The zero-point energy of springs on a graph of five sites and five bonds

Each site has a position x and a momentum p = −i∂/∂x. Enclose the lowest eigenvalue E₀ of
  (a) 2H = Σ pᵢ² + 3x₁² + 3x₂² + 3x₃² + 3x₄² + 3x₅² + 4(x₁ − x₂)² + 4(x₁ − x₃)² + 4(x₂ − x₄)² + 4(x₃ − x₄)² + 4(x₄ − x₅)²
  (b) 2H = Σ pᵢ² + x₁² + x₂² + x₃² + x₄² + x₅² + 4(x₁ − x₂)² + 4(x₁ − x₃)² + 4(x₂ − x₄)² + 4(x₃ − x₄)² + 4(x₄ − x₅)²
  (c) 2H = Σ pᵢ² + x₁² + x₂² + x₃² + x₄² + x₅² + 2(x₁ − x₂)² + 2(x₁ − x₃)² + 2(x₂ − x₄)² + 2(x₃ − x₄)² + 2(x₄ − x₅)²

Bounds are rounded outwards (lower ones down, upper ones up), and the rounded matrix W has its diagonal lowered where the proof needs it. Percentages come from the rounded numbers as printed.

(a) The potential is xᵀKx/2, with K = [[11, −4, −4, 0, 0], [−4, 11, 0, −4, 0], [−4, 0, 11, −4, 0], [0, −4, −4, 15, −4], [0, 0, 0, −4, 7]]. Dropping the springs gives E₀ ≥ 5√3/2 ≥ 4.3301, and a product of Gaussians gives E₀ ≤ ½Σ√Kᵢᵢ = √7/2 + 3√11/2 + √15/2 ≤ 8.2344. The exact answer is ½ tr √K, so let W be a rounded, symmetric √K. With A = ∇ + Wx and R = K − W², 2H = A†·A + ΣWᵢᵢ + xᵀRx. If R is diagonally dominant then R ⪰ 0, and ½ tr W is a lower bound. The energy of the state exp(−xᵀWx/2) exceeds that by ¼ tr(RW⁻¹), which is at most (tr R)/(4w) if W ⪰ w > 0.

Keeping only the diagonal and the bonds, take W = [[2.9, −0.7, −0.7, 0, 0], [−0.7, 2.9, 0, −0.6, 0], [−0.7, 0, 2.9, −0.6, 0], [0, −0.6, −0.6, 3.5, −0.7], [0, 0, 0, −0.7, 2.3]].
Then R = [[1.61, 0.06, 0.06, −0.84, 0], [0.06, 1.74, −0.85, −0.16, −0.42], [0.06, −0.85, 1.74, −0.16, −0.42], [−0.84, −0.16, −0.16, 1.54, 0.06], [0, −0.42, −0.42, 0.06, 1.22]], whose diagonal dominates by 0.65, 0.25, 0.25, 0.32, 0.32. So E₀ ≥ 7.25. Gershgorin's discs give w = 1.5, and E₀ ≤ 7.25 + 7.85/(4·1.5) = 1027/120 ≤ 8.5584, which does not improve on the earlier upper bound.

Take W = [[3.16, −0.66, −0.66, −0.12, −0.04], [−0.66, 3.16, −0.12, −0.6, −0.08], [−0.66, −0.12, 3.16, −0.6, −0.08], [−0.12, −0.6, −0.6, 3.68, −0.66], [−0.04, −0.08, −0.08, −0.66, 2.52]].
Then R = [[0.1272, 0.0168, 0.0168, 0.0024, 0.0424], [0.0168, 0.198, −0.0436, −0.1, 0.0224], [0.0168, −0.0436, 0.198, −0.1, 0.0224], [0.0024, −0.1, −0.1, 0.2876, −0.0088], [0.0424, 0.0224, 0.0224, −0.0088, 0.1996]], whose diagonal dominates by 0.0488, 0.0152, 0.0152, 0.0764, 0.1036. So E₀ ≥ 7.84. Gershgorin's discs give w = 1.66, and E₀ ≤ 7.84 + 1.0104/(4·1.66) ≤ 7.9922.

Hence 7.84 ≤ E₀ ≤ 7.9922, a gap of 4.2% of the upper bound on what the springs add (7.9922 − 4.3301 = 3.6621). Numerically (uncertified) E₀ ≈ 7.9229, so the lower bound has 54% of the slack.

(b) Now K = [[9, −4, −4, 0, 0], [−4, 9, 0, −4, 0], [−4, 0, 9, −4, 0], [0, −4, −4, 13, −4], [0, 0, 0, −4, 5]]. Without springs, E₀ ≥ 5/2 = 2.5, and a product of Gaussians gives E₀ ≤ ½Σ√Kᵢᵢ = 9/2 + √5/2 + √13/2 ≤ 7.4209.

Keeping only the diagonal and the bonds, take W = [[2.5, −0.8, −0.8, 0, 0], [−0.8, 2.4, 0, −0.7, 0], [−0.8, 0, 2.4, −0.7, 0], [0, −0.7, −0.7, 3.1, −0.8], [0, 0, 0, −0.8, 1.7]].
Then R = [[1.47, −0.08, −0.08, −1.12, 0], [−0.08, 2.11, −1.13, −0.15, −0.56], [−0.08, −1.13, 2.11, −0.15, −0.56], [−1.12, −0.15, −0.15, 1.77, −0.16], [0, −0.56, −0.56, −0.16, 1.47]], whose diagonal dominates by 0.19, 0.19, 0.19, 0.19, 0.19. So E₀ ≥ 6.05. Gershgorin's discs give w = 0.9, and E₀ ≤ 6.05 + 8.93/(4·0.9) = 3071/360 ≤ 8.5306, which does not improve on the earlier upper bound.

Take W = [[2.6, −0.75, −0.75, −0.2, −0.05], [−0.75, 2.65, −0.2, −0.7, −0.15], [−0.75, −0.2, 2.65, −0.7, −0.15], [−0.2, −0.7, −0.7, 3.2, −0.75], [−0.05, −0.15, −0.15, −0.75, 1.9]].
Then R = [[1.0725, −0.36, −0.36, 0.0725, −0.15], [−0.36, 0.8625, −0.015, −0.3075, 0.09], [−0.36, −0.015, 0.8625, −0.3075, 0.09], [0.0725, −0.3075, −0.3075, 1.1775, −0.395], [−0.15, 0.09, 0.09, −0.395, 0.78]], whose diagonal dominates by 0.13, 0.09, 0.09, 0.095, 0.055. So E₀ ≥ 6.5. Gershgorin's discs give w = 0.8, and E₀ ≤ 6.5 + 4.755/(4·0.8) = 5111/640 ≤ 7.9860, which does not improve on the earlier upper bound.

Hence 6.5 ≤ E₀ ≤ 7.4209, a gap of 19% of the upper bound on what the springs add (7.4209 − 2.5 = 4.9209). Numerically E₀ ≈ 6.9286, so the upper bound has 53% of the slack.

(c) Now K = [[5, −2, −2, 0, 0], [−2, 5, 0, −2, 0], [−2, 0, 5, −2, 0], [0, −2, −2, 7, −2], [0, 0, 0, −2, 3]]. Without springs, E₀ ≥ 5/2 = 2.5, and a product of Gaussians gives E₀ ≤ ½Σ√Kᵢᵢ = √3/2 + 3√5/2 + √7/2 ≤ 5.5431.

Keeping only the diagonal and the bonds, take W = [[1.9, −0.5, −0.5, 0, 0], [−0.5, 1.8, 0, −0.5, 0], [−0.5, 0, 1.8, −0.5, 0], [0, −0.5, −0.5, 2.3, −0.5], [0, 0, 0, −0.5, 1.4]].
Then R = [[0.89, −0.15, −0.15, −0.5, 0], [−0.15, 1.26, −0.5, 0.05, −0.25], [−0.15, −0.5, 1.26, 0.05, −0.25], [−0.5, 0.05, 0.05, 0.96, −0.15], [0, −0.25, −0.25, −0.15, 0.79]], whose diagonal dominates by 0.09, 0.31, 0.31, 0.21, 0.14. So E₀ ≥ 4.6. Gershgorin's discs give w = 0.8, and E₀ ≤ 4.6 + 5.16/(4·0.8) = 6.2125, which does not improve on the earlier upper bound.

Take W = [[2.1, −0.5, −0.5, −0.1, −0.04], [−0.5, 2.1, −0.1, −0.46, −0.06], [−0.5, −0.1, 2.1, −0.46, −0.06], [−0.1, −0.46, −0.46, 2.5, −0.5], [−0.04, −0.06, −0.06, −0.5, 1.62]].
Then R = [[0.0784, 0.0016, 0.0016, −0.02, 0.0388], [0.0016, 0.1148, −0.0452, −0.01, −0.0328], [0.0016, −0.0452, 0.1148, −0.01, −0.0328], [−0.02, −0.01, −0.01, 0.0668, 0.0008], [0.0388, −0.0328, −0.0328, 0.0008, 0.1168]], whose diagonal dominates by 0.0164, 0.0252, 0.0252, 0.026, 0.0116. So E₀ ≥ 5.21. Gershgorin's discs give w = 0.96, and E₀ ≤ 5.21 + 0.4916/(4·0.96) ≤ 5.3381.

Hence 5.21 ≤ E₀ ≤ 5.3381, a gap of 4.5% of the upper bound on what the springs add (5.3381 − 2.5 = 2.8381). Numerically E₀ ≈ 5.2744, so the lower bound has 50% of the slack.